Exactly solvable pieces for the SU(3) Heisenberg model on the rectangular lattice, J = (1, 1/2)

SU(3) spins, each with three colours, sit on the infinite rectangular lattice (a square lattice of coupled chains). Its 2D cell has one site (A), and A(1,0) is A shifted by (1,0) cells. Each cell's two bonds form two symmetry classes:
class 1, J₁ = 1: A–A(1,0) (making chains)
class 2, J₂ = 1/2: A–A(0,1) (making chains)
H = Σ J Pᵢⱼ counts each bond once, and Pᵢⱼ swaps two sites' colours. Bound the ground-state energy per site, e.

Decimal bounds are rounded outwards (lower ones down, upper ones up). Gaps and percentages come from the printed numbers.

Let pₖ be the mean of ⟨P⟩ over class k. The classes have 1 and 1 bonds per site, so e = p₁ + (1/2)p₂. An operator inequality on a small piece, averaged over its symmetry copies, constrains p₁ and p₂ in any state. Minimizing e under such constraints gives a lower bound. A piece's sites are numbered as listed. The sum C of all swaps within a set equals Σ (column − row) over the boxes of its Young diagram, which has at most three rows, and subsets' diagrams combine by the Littlewood–Richardson rule. Diagrams are given by row lengths, in the order of the C terms.

Single bonds allow −1 ≤ p₁, p₂ ≤ 1, so e ≥ −3/2, with the optimum p = (−1, −1).

Stars.
(a) On the three-arm star {A, A(1,0), A(−1,0), A(0,1)}, P₁₂+P₁₃+P₁₄ = C(1…4) − C(2…4) has minimum −2, at [2,1,1] [2,1] (C = −2, 0), and next −1, at [3,1] [3] (C = 2, 3). Its bonds 1–2, 1–3 (class 1) and 1–4 (class 2) give 2p₁ + p₂ ≥ −2, which the last optimum's −3 violates.
By (a), e = (1/2)(2p₁ + p₂) ≥ −1, now at p = (−1, 0).

Complete multipartite pieces.
(b) On the square {A, A(1,1), A(1,0), A(0,1)} (opposite corners first), P₁₃+P₁₄+P₂₃+P₂₄ = C(1…4) − C(3,4) − C(1,2) has minimum −2, at [2,1,1] [2] [1,1] (C = −2, 1, −1) and [2,2] [2] [2] (C = 0, 1, 1), up to swapping like groups of sites, and next 0, for example at [2,1,1] [1,1] [1,1] (C = −2, −1, −1). Its bonds 1–3, 2–4 (class 1) and 1–4, 2–3 (class 2) give 2p₁ + 2p₂ ≥ −2, which the last optimum's −2 just meets.
They gain nothing, as p = (−1, 0) still satisfies the one inequality kept for these pieces.

Trial states give upper bounds.
A group of n sites, antisymmetrized in n colours, has P = −1 inside. Between groups of n and m sites with s colours in common, ⟨P⟩ = s/(nm).
Colour {A, A(1,0)} with 1,2 and {A(0,1), A(1,1)} with 1,3, and repeat by (2,1) and (0,2). Then p₁ = (2 × (−1) + 2 × 1/4)/4 = −3/8 and p₂ = 1/4, so e ≤ −1/4 = −0.25.
Colour {A, A(1,0), A(−1,0)} with 1,2,3, and repeat by (1,1) and (1,−2). Then p₁ = (2 × (−1) + 1/3)/3 = −5/9 and p₂ = 1/3, so e ≤ −7/18 < −0.3888.
Random colours have e = 1/2, and the second state gains 8/9 on that.

Each row keeps the pieces above it, except in the last column. Gaps run from the exact fractions above to the −7/18 of the second state, relative to that gain.
pieces added | inequalities kept for these pieces (the strongest for each left side) | e ≥ | gap | e ≥ from these and single bonds
single bonds | 4 | −1.5000 | 125% | −1.5000
stars | 5 | −1.0000 | 69% | −1.0000
complete multipartite pieces | 1 | −1.0000 | 69% | −1.0000
The last column also rests on:
  for complete multipartite pieces, e = (1/2)p₁ + (1/4)(2p₁ + 2p₂) ≥ −1/2 − 1/2 = −1
Of the inequalities kept in all rows together, four aren't printed above, as no bound in the table needs them.

So −1.0000 ≤ e ≤ −0.3888. With e ≤ −7/18, the inequalities above force p₁ ≤ 0.112.

Varying J₂ alone needs no new inequality. The bound is then a broken line:
J₂ | optimal p | e ≥
0 to 1 | (−1, 0) | −1
1 to 2 | (0, −1) | −J₂